Weighted cluster bounds for the Hubbard model on the simple hexagonal lattice at n = 1

Spin-½ electrons move on an infinite three-dimensional lattice. The bond vectors, in the lattice basis, are of two types:
  α: (1,0,0), (0,1,0), (1,1,0)
  β (between layers): (0,0,1)
Each site has eight bonds.

  H = −Σ_bonds t T_ij + Σ_sites U d_i,

with T_ij = Σ_σ (c†_iσ c_jσ + h.c.), n_i = n_i↑ + n_i↓ and d_i = n_i↑ n_i↓. Here t = 1 and U = 8. There is n = 1 electron per site, and e is the ground-state energy per site. How well do clusters of 2 to 9 sites, and stars, bound e from below?

Bounds are rounded outwards (lower ones down, upper ones up), and levels are rounded down unless marked “about”. Unless stated otherwise, gaps and percentages come from the printed numbers.

Single bonds. Sharing each site's terms equally among its bonds writes H as a sum of two-site operators h.
  α, 3 per cell: h = −T_12 + (d_1 + d_2). Its covalent and even ionic singlets form [[0, −2], [−2, 1]]. With N = 0 to 4 electrons the lowest levels are 0, −1, 0.5 − 0.5√17 ≥ −1.5616, 0 and 2.
  β, 1 per cell: the same h as α.
The minima add, so e ≥ 3 × (−1.5616) − 1.5616 = −6.2464.

Stars. Give each site its own terms, with μ = 4, and half of each of its bonds. Its neighbours then enter through a single orbital 2, with hopping ½√(Σt²).
  Σt² = 8 × 1², so h = −√2 T_12 + 8 d_1 − 4 n_1, with lowest levels 0, −2 − √6 ≥ −4.4495, −2 − 2√3 ≥ −5.4642, −2 − √6 ≥ −4.4495 and 0 for N = 0 to 4.
So e ≥ −5.4642 + 4 = −1.4642.

Upper bounds come from trial states. Uncorrelated sites, filled at random so as to minimize just the on-site terms, have energy 0. A Hartree–Fock state in a doubled cell (local spins up to 0.43, hardly any net spin) gives e ≤ −0.6693. Separate rods holding 5/8 of the bonds, in matrix-product states of bond dimension 50, give e ≤ −0.5168. A gap is the distance from a lower bound to −0.6693, relative to the energy 0.6693 gained over the uncorrelated sites.

Anderson's clusters. Averaging a ground state over the lattice's symmetries keeps its energy and gives equivalent terms equal means. So if a cluster operator h has the same total coefficient, for each type of term, as one cell of H − μ Σ n_i, then e − μ = ⟨h⟩, which is at least the lowest level λ of h over all sectors of particle number and Sᶻ. Each bound has its own best μ, and a cluster's means refer to a mixture of the lowest states of h with the right density. The table gives the lower bound on e when each total is shared equally, and when the shares are optimized. Sites are named by position, so 100 is the site at (1,0,0).
row | sites | shape | bonds | largest sector | equal weights | optimized | gap | seconds
(a) | 000 001 010 | path | 1α 1β | 9 | −5.0402 | −4.6169 | 590% | <0.1
(b) | 000 001 010 011 | 4-ring | 2α 2β | 36 | −4.3334 | −4.3334 | 547% | <0.1
(c) | 000 001 010 110 | triangle, one dangling site | 3α 1β | 36 | −3.1753 | −2.6712 | 299% | <0.1
(d) | 000 001 010 011 110 | triangle, 4-ring | 4α 2β | 100 | −2.7035 | −2.3994 | 258% | 0.1
(e) | 000 001 010 100 110 | two triangles, one dangling site | 5α 1β | 100 | −2.7569 | −2.2619 | 238% | 0.1
(f) | 000 001 010 011 110 111 | two triangles, three 4-rings | 6α 3β | 400 | −2.1408 | −2.1408 | 220% | 0.1
(g) | 001 010 011 021 111 121 | three triangles, one dangling site | 7α 1β | 400 | −2.7751 | −2.0615 | 208% | 0.5
(h) | 000 001 010 011 100 110 111 | three triangles, three 4-rings | 8α 3β | 1225 | −1.9800 | −1.8471 | 176% | 1
(i) | 001 011 101 110 111 121 211 | four triangles, one dangling site | 9α 1β | 1225 | −2.6924 | −1.8845 | 182% | 2
(j) | 000 001 010 011 100 101 110 111 | four triangles, five 4-rings | 10α 4β | 4900 | −1.8772 | −1.7425 | 160% | 2
(k) | 001 011 101 110 111 121 211 221 | six triangles, one dangling site | 12α 1β | 4900 | −2.6884 | −1.7313 | 159% | 4
(l) | 001 011 101 110 111 112 121 211 221 | six triangles, two dangling sites | 12α 2β | 15876 | −2.2105 | −1.4491 | 117% | 31
With equal weights (g), (i), (k) and (l) each lose to some smaller cluster. Optimized, (h) with 7 sites beats every equal-weight row. At equal size, optimized (g) beats (f) and (k) beats (j) despite having fewer bonds.

Number the sites as listed, from 1. Row (a) has bonds α 13, β 12. Its optimized weights, at μ = 4, round to
  h = −3 T_13 − T_12 + 5.42 d_1 − 0.03 d_2 + 2.61 d_3 − 2.71 n_1 + 0.01 n_2 − 1.3 n_3.
With 0, 1, 2, … electrons the lowest levels are about 0.00, −5.21, −8.614, −8.616, −8.622, −5.21, 0.00. The proved minimum gives e ≥ −8.6221 + 4 = −4.6221. A separate certificate, not shown, has less rounded coefficients, and its own minimum over all particle numbers gives −4.6169.

Row (e) has bonds α 13 14 15 35 45, β 12. Its optimized weights, at μ = 4.12, round to
  h = −1.56(T_13 + T_14)/2 − 0.92 T_15 − 0.52(T_35 + T_45)/2 − T_12 + 5.12 d_1 + 1.04 d_2 + 0.86(d_3 + d_4)/2 + 0.98 d_5 − 2.64 n_1 − 0.28 n_2 − 0.49(n_3 + n_4)/2 − 0.71 n_5.
The levels are about 0.00, −3.66, −5.77, −6.16, −6.364, −6.383, −6.345, −5.96, −5.40, −3.67, −0.24. The proved minimum gives e ≥ −6.3830 + 4.12 = −2.2630. A separate certificate with less rounded coefficients gives −2.2619.

Row (g) has bonds α 13 15 34 35 36 46 56, β 23. Its optimized weights, at μ = 4.02, round to
  h = −1.28(T_13 + T_34)/2 − 0.15(T_15 + T_46)/2 − 1.45(T_35 + T_36)/2 − 0.12 T_56 − T_23 + 0.58(d_1 + d_4)/2 + 0.78 d_2 + 5.74 d_3 + 0.9(d_5 + d_6)/2 − 0.25(n_1 + n_4)/2 − 0.3 n_2 − 2.92 n_3 − 0.55(n_5 + n_6)/2.
The levels are about 0.00, −3.76, −5.49, −5.77, −5.95, −6.074, −6.083, −6.039, −5.83, −5.61, −5.30, −3.69, −0.04. The proved minimum gives e ≥ −6.0828 + 4.02 = −2.0628. A separate certificate with less rounded coefficients gives −2.0615.

Row (k) has bonds α 12 13 15 25 26 35 37 56 57 58 68 78, β 45. In its certificate, at μ = 4.07, h is the sum over rows of the coefficient times the average of the operators.
operators | equal share | mean at equal shares (uncertified) | optimized coefficient, rounded
T_ij on α bonds, total −3:
  T_12, T_13, T_26, T_37, T_68, T_78 | 1/2 | 1.03 | −0.08
  T_15, T_25, T_35, T_56, T_57, T_58 | 1/2 | 0.27 | −2.92
d_i, total 8:
  d_1, d_2, d_3, d_6, d_7, d_8 | 3/4 | 0.11 | 0.48
  d_4 | 1/8 | 0.25 | 0.52
  d_5 | 1/8 | 0.20 | 7
n_i, total −4.07:
  n_1, n_2, n_3, n_6, n_7, n_8 | 3/4 | 0.98 | −0.28
  n_4 | 1/8 | 1.10 | −0.27
  n_5 | 1/8 | 1.00 | −3.52
The terms that leave no choice add −T_45.
The levels are about 0.00, −4.13, −5.49, −5.61, −5.67, −5.73, −5.765, −5.799, −5.801, −5.797, −5.769, −5.73, −5.68, −5.63, −5.54, −4.23, −0.14. The proved minimum gives e ≥ −5.8014 + 4.07 = −1.7314. A separate certificate with less rounded coefficients gives −1.7313. Equal weights let ⟨T_12⟩ exceed ⟨T_15⟩ by 0.76, and the optimum brings both to about 0.55.

Reweighting (k) gains 0.9571, or 47% of its gap at equal weights. By the unrounded bounds of separate runs, reweighting only T_ij gives 43% of that gain, only d_i gives 13% and only n_i gives 6%. Reweighting all but T_ij gives 15%, all but d_i gives 47% and all but n_i gives 68%.

The gap 1.0620 of (k) splits among the terms of H by the difference of their uncertified means:
term | coefficient per site | mean in the bound | in the best trial state | part of the gap
T_ij on α bonds | −3 | 0.552 | 0.271 | 0.843
T_ij on β bonds | −1 | 1.081 | 0.406 | 0.675
d_i | 8 | 0.126 | 0.069 | −0.456

Result: −1.4491 ≤ e ≤ −0.6693, a gap of 117%. The lower bound comes from row (l), by a separate certificate that is not shown.